Onsager's lower bound for Ag⁵⁺

Ag⁵⁺ (molybdenum-like silver) has 42 electrons and a fixed nucleus, with H = Σᵢ(−½∇ᵢ² − 47/rᵢ) + W (continuum, nonrelativistic, atomic units), where W sums 1/rᵢⱼ over 861 pairs. Bound its lowest energy E by replacing W with a one-electron potential.

Bounds are rounded outwards (lower ones down, upper ones up). Gaps and percentages come from the printed numbers.

The Hartree–Fock determinant [Kr] 4d⁶ ⁵D gives E ≤ −5191. Its repulsion, 1866, is a spherical Hartree energy of 2008 less X = 142 for exchange and self-interaction. Dropping W leaves hydrogenic shells with 2, 8, 18 and 14 electrons, so E ≥ −47²(2/2 + 8/8 + 18/18 + 14/32) ≥ −7594.

Smear each electron into a unit cloud ∝ exp(−|x − xᵢ|²/s²). By Newton's theorem two clouds repel by at most 1/rᵢⱼ, and the 42 clouds minus any screening charge σ have positive Coulomb energy, a square that we drop. If σ is a sum of Gaussians with charges q and radii a,

W ≥ Σᵢu(rᵢ) − D,  u(r) = Σq erf(r/√(a² + s²))/r − 1/(√(2π)s),  D = ΣΣqq′/√(π(a² + a′²)).

The electrons are now independent, so E is at least the sum of the 42 lowest levels of −½∇² − 47/r + u, less D. One Gaussian, with q = 33.6, a = 0.26 and s = 0.087, makes u = 33.6 erf(r/√0.075169)/r − 1/(0.087√(2π)) and D = 33.6²/(0.26√(2π)) ≤ 1732.27. Sturm counts bound the levels from below, per electron: 1s² −971.63, 2s² −153.16, 2p⁶ −150.27, 3s² −32.45, 3p⁶ −29.12, 3d¹⁰ −21.42, 4s² −15.52, 4p⁶ −14.42, 4d⁶ −12.32, so E ≥ −3796.50 − 1732.27 ≥ −5529.

Mean radii run from 0.032 to 1.1, so let each electron take, at each r, the allowed s that makes u largest. Each row refits the parameters (the first four rows start from the later ones), and its gap is measured from −5191.

Gaussians in σ | total charge | allowed widths | E ≥ | gap | gap/X | seconds
1 | 33.6 | 0.087 | −5529 | 338 | 2.38 | 0.5
4 | 41.9 | 0.074 | −5449 | 258 | 1.82 | 0.5
4 | 41.9 | 0.044, 0.14 | −5369 | 178 | 1.25 | 0.6
4 | 42 | 0.039, 0.095, 0.27 | −5346 | 155 | 1.09 | 0.7
1 | 32.8 | all | −5455 | 264 | 1.86 | 0.3
2 | 38.5 | all | −5342 | 151 | 1.06 | 0.4
3 | 41.6 | all | −5326 | 135 | 0.951 | 1
4 | 41.8 | all | −5324 | 133 | 0.937 | 2

Of the first row's gap, more Gaussians alone remove 24%, free widths alone 22%, and both 61%.

With the single width 0.074, (q, a) = (1.4, 0.075), (6.1, 0.11), (17.8, 0.27), (16.6, 0.87) gives D ≤ 1859.20 and, per electron, the lower bounds 1s² −952.05, 2s² −145.02, 2p⁶ −139.53, 3s² −31.35, 3p⁶ −27.99, 3d¹⁰ −20.40, 4s² −10.60, 4p⁶ −9.49, 4d⁶ −7.54, so E ≥ −3589.34 − 1859.20 ≥ −5449.

The last row's (q, a) = (1.8, 0.032), (6.5, 0.097), (17.2, 0.28), (16.3, 0.84) gives D ≤ 1978.85 (the unrounded sum of self-energies near 40.4, 174, 422, 126 and cross terms near 129, 124, 39.4, 426, 141, 357). At a few radii, with one term for each Gaussian and the smeared electron's self-energy last, adding the terms as rounded:

r | best s | u(r) | screened charge 47 − ru
0.02 | 0.023 | 47 + 73 + 69 + 22 − 17 = 194 | 43.1
0.05 | 0.031 | 32.0 + 66.6 + 68.2 + 21.9 − 12.9 = 175.8 | 38.2
0.1 | 0.047 | 17.8 + 52.7 + 65.6 + 21.8 − 8.5 = 149.4 | 32.1
0.2 | 0.079 | 9.0 + 31.7 + 57.5 + 21.4 − 5.0 = 114.6 | 24.1
0.5 | 0.17 | 3.60 + 13.00 + 33.34 + 19.26 − 2.35 = 66.85 | 13.6
1 | 0.35 | 1.80 + 6.50 + 17.17 + 14.34 − 1.14 = 38.67 | 8.3
2 | 0.80 | 0.90 + 3.25 + 8.59 + 8.03 − 0.50 = 20.27 | 6.5

Its lowest levels, beside those of the bare nucleus:

subshell | electrons | −47²/2n² | level ≥ | running sum
1s | 2 | −1105 | −918.29 | −1836.58
2s | 2 | −276 | −137.50 | −2111.58
2p | 6 | −276 | −129.11 | −2886.24
3s | 2 | −123 | −28.54 | −2943.32
3p | 6 | −123 | −25.01 | −3093.38
3d | 10 | −123 | −18.29 | −3276.28
4s | 2 | −69.0 | −6.80 | −3289.88
4p | 6 | −69.0 | −5.61 | −3323.54
4d | 6 | −69.0 | −3.57 | −3344.96

So E ≥ −3344.96 − 1978.85 ≥ −5324, and the gap of 133 is 2.6% of the upper bound's size and 7.1% of the repulsion. Deleting each Gaussian in turn, without refitting, costs 42, 238, 557 and 142.

Evaluating each step in the determinant splits the gap (uncertified):

source | first row | last row
smearing | 151 | 58
square: clouds about their spherical mean | 105 | 73
square: that mean minus σ | 69 | 1
the rest: orbital relaxation, mesh and rounding | 13 | 1

The hole energy, u minus the potential of σ, stands in for exchange. Per electron:

orbital | ⟨r⟩ | s there | exchange | hole energy | ratio
1s | 0.032 | 0.026 | −16.2 | −24.6 | 1.5
2s | 0.14 | 0.060 | −6.27 | −11.0 | 1.8
2p | 0.12 | 0.053 | −6.16 | −12.3 | 2.0
3s | 0.38 | 0.13 | −2.90 | −5.21 | 1.8
3p | 0.37 | 0.13 | −2.75 | −5.38 | 2.0
3d | 0.34 | 0.12 | −2.49 | −5.49 | 2.2
4s | 0.92 | 0.33 | −1.13 | −2.18 | 1.9
4p | 0.98 | 0.35 | −0.978 | −2.07 | 2.1
4d | 1.1 | 0.39 | −0.777 | −1.76 | 2.3

Summed over the determinant's electrons, hole energies overshoot exchange by 17, 46, 50 and 15 in shells n = 1, 2, 3 and 4. The gap is 41 times the 4d orbital's binding energy, 3.24, far too coarse for ionization energies.